Bounds on CH₂⁶⁺ (isosceles triangle with apex angle 150°, R = 1 bohr) carried over from other molecules

Two electrons move in the continuum around fixed nuclei: H(1) and H(2) are each a distance R from C, at an angle of 150°, where R = 1. In atomic units Ĥ = h₁ + h₂ + 1/r₁₂, with h = −∇²/2 − 1/r_H(1) − 6/r_C − 1/r_H(2). Energies omit the nuclear repulsion, 2·6/1 + 1/1.932 ≈ 12.518. The point group is C2v, with H(1) at (0, 0.97, −0.19), C at (0, 0, 0.06) and H(2) at (0, −0.97, −0.19). How well do certified results for other charges and sizes bound the energy E of its lowest singlet and triplet, with no new integral?

Bounds are rounded outwards (lower ones down, upper ones up), with L/κ and its weighted sum rounded down and the cost of missing charge up. Percentages come from the printed numbers.

Let another molecule have the certified lower bound L, and fit on some of these centres when enlarged κ times. Scaling gives κT − ΣZ/r + 1/r₁₂ ≥ L/κ with its charges Z, where T is the kinetic energy. Averaging over equivalent placings shares those charges out. From a library of solved molecules of comparable charge and size, a linear program picks some, with weights w that use no more repulsion than Ĥ has (Σw ≤ 1), and leave a share t = 1 − Σwκ ≥ 0 of T. If charges totalling z are missing once w is rounded down, they and tT are bounded like a hydrogenic atom, which costs z²/t for singlets and 5z²/(8t) for triplets. Then E is at least Σ wL/κ less that cost. Each row names a molecule, its charges and the centres that it is put on, and κ is the first two centres' distance here over that in the molecule (rounded up if irrational). The linear program is run with molecules of up to two and then three centres, and a run is left out if it closes under a tenth of the remaining gap to the direct upper bound below.

singlets of diatomics | L | κ | Z at H(1) | Z at C | L/κ | w
BHe⁵⁺ (5, 2) on C, H(1) | −25.252 | 1/1.25 = 0.8 | 1 | 5 | −31.565 | 0.906
FHe⁹⁺ (9, 2) on C, H(1) | −82.228 | 1/0.6 = 5/3 | 1 | 9 | −49.337 | 0.093
weighted sum |  | 0.8798 | 0.999 | 5.367 | −33.1863 | 0.999

With z = 2·0.001 + 0.633 and t = 0.1202, E ≥ −33.1863 − 3.3547 = −36.5410. From above, the library's best singlet trial function for this shape, that of BH₂⁵⁺ (1, 5, 1) on H(1), C, H(2), with κ = 1, has T ≤ 22.022, 1/r₁₂ ≤ 2.814 and Σ1/r ≥ 2.007 at H(1)/H(2) and 9.371 at C, so E ≤ 22.022 + (2.814 − 2·2.007 − 6·9.371) ≤ −35.404.

triplets of diatomics | L | κ | Z at H(1) | Z at C | L/κ | w
BHe⁵⁺ (5, 2) on C, H(1) | −19.284 | 1/1.25 = 0.8 | 1 | 5 | −24.105 | 0.835
FHe⁹⁺ (9, 2) on C, H(1) | −57.322 | 1/0.6 = 5/3 | 1 | 9 | −34.394 | 0.164
weighted sum |  | 353/375 | 0.999 | 5.651 | −25.7683 | 0.999

With z = 2·0.001 + 0.349 and t = 22/375, E ≥ −25.7683 − 1.3126 = −27.0809.

triplets of up to three centres | L | κ | Z at H(1) | Z at C | L/κ | w
BeH₂⁴⁺ (1, 4, 1) on H(1), C, H(2) | −12.577 | 1/1.25 = 0.8 | 1 | 4 | −15.722 | 0.351
BHe⁵⁺ (5, 2) on C, H(1) | −19.284 | 1/1.25 = 0.8 | 1 | 5 | −24.105 | 0.648
weighted sum |  | 0.7992 | 0.999 | 4.644 | −21.1385 | 0.999

With z = 2·0.001 + 1.356 and t = 0.2008, E ≥ −21.1385 − 5.7401 = −26.8786. From above, the library's best triplet trial function for this shape, that of BH₂⁵⁺ (1, 5, 1) on H(1), C, H(2), with κ = 1, has T ≤ 15.350, 1/r₁₂ ≤ 1.091 and Σ1/r ≥ 2.225 at H(1)/H(2) and 6.157 at C, so E ≤ 15.350 + (1.091 − 2·2.225 − 6·6.157) ≤ −24.951.

Solving this system directly shows the losses. In brackets is each bound's distance from the direct upper bound, relative to the ionization energy (the ion's ground energy, from a separate trial function, less this level's upper bound: −20.001 + 36.408 = 16.407 for ¹A₁, −20.001 + 25.538 = 5.537 for ³B₂):

spin | direct enclosure | direct, without electron repulsion | carried lower bounds | carried upper bound
singlet | [−36.4089680, −36.4089541] | −40.010 (22%) | −36.5410 (0.80%) | −35.404 (6.1%)
triplet | [−25.538784, −25.538482] | −26.853 (24%) | −27.0809 (28%), −26.8786 (24%) | −24.951 (11%)

The carried bounds alone put the triplet at least 8.5254 above the singlet.